Lowest level of a pentomino with hard, free and attractive walls

· A B
C D ·
E · ·

In the union of these 5 unit squares, a particle has the energy ∫|∇ψ|² + ∮αψ², so that ∂ψ/∂n + αψ = 0 on the boundary. Here α = −1 along the top of AB; α = 0 (free, or Neumann) along the right of E and the left of A; and α = ∞ (hard, ψ = 0) on every other wall. Bound the lowest eigenvalue λ, in the continuum, and decide its sign. Where is the coarse lower bound's slack?

Bounds are rounded outwards (lower ones down, upper ones up). Gaps come from the printed numbers.

Along a straight run of squares, the energy per unit probability is at least the lowest level of an interval with the same length and end coefficients.

direction | runs | length | α at the ends | level ≥
along x | AB | 2 | 0, ∞ | 0.6168
along x | CD | 2 | ∞, ∞ | 2.4674
along x | E | 1 | 0, ∞ | 2.4674
along y | AD | 2 | −1, ∞ | −0.9169
along y | B | 1 | −1, ∞ | 0
along y | CE | 2 | ∞, ∞ | 2.4674

No square's two runs are cheaper than A's, so slicing gives λ ≥ −0.3001.

From above, try a piecewise bilinear ψ with these corner values:

 · 17 12  0
 0  0  0  0
 0  0  0  ·
 0  0  ·  ·

Summed over A to E, ∫|∇ψ|² = (1324 + 576 + 0 + 0 + 0)/6 = 950/3 and ∫ψ² = (2548 + 576 + 0 + 0 + 0)/36 = 781/9. The integral of ψ² is 781/3 where α = −1. So λ ≤ 507/781 ≤ 0.6492.

Hersch's method gives each shared edge its own number p, and adds p∫ψ² over that edge to the energy on one side and −p∫ψ² on the other, which changes nothing in total. Each square then separates into intervals with these Robin coefficients at their ends (α at walls), and λ is at least the lowest square's level. The table gives each interval's two coefficients and its ground state, with rounded constants and coordinates measured within the square, and adds up the exact levels, each rounded down.

square | x ends: ground state | y ends: ground state | level ≥
A | (0, 1): cos(0.860x) | (2.3, −1): sinh(0.841y + 0.38) | 0.7401 − 0.7072 = 0.0329
B | (−1, ∞): (1−x) | (∞, −1): y | 0
C | (∞, −2.2): sinh(2.14x) | (1.7, ∞): sin(2.22(1−y)) | −4.5793 + 4.9441 = 0.3648
D | (2.2, ∞): sin(2.33(1−x)) | (∞, −2.3): sinh(2.25y) | 5.4193 − 5.0599 = 0.3594
E | (∞, 0): sin(πx/2) | (∞, −1.7): sinh(1.55y) | 2.4674 − 2.4173 = 0.0501

Hence λ ≥ 0, set by B. Subdividing tightens this. Each row below uses the optimal p on its grid for the lower bound, and Rayleigh–Ritz with piecewise biquadratic functions for the upper one. The best trial state's kinetic energy is 2.87. Graded parts grow as 1:3:5:… from both ends.

parts per side | numbers p | functions | lower | upper | gap/kinetic energy | time
1 | 4 | 15 | 0.0383 | 0.2842 | 8.6% | 8 ms
2 equal | 28 | 71 | 0.0733 | 0.2491 | 6.1% | 20 ms
4 graded | 136 | 303 | 0.1340 | 0.2107 | 2.7% | 30 ms
8 graded | 592 | 1247 | 0.1646 | 0.1970 | 1.1% | 80 ms
16 graded | 2464 | 5055 | 0.1786 | 0.1919 | 0.46% | 0.3 s

The attraction is too weak to pull λ below zero, which the printed certificate is the first to prove.

With undivided squares, the best p makes all 5 levels equal, and their Lagrange multipliers act as probabilities. On the best trial state the 5 inequalities have a total slack of 0.1919 − 0.0383 ≈ 0.15. The shares, uncertified, are:

square | multiplier | trial probability | slack
A | 82.0% | 83.1% | 65.0%
B | 14.9% | 15.4% | 4.7%
D | 2.5% | 1.4% | 19.8%
C | 0.5% | 0.1% | 10.5%
E | 0.1% | <0.1% | <0.1%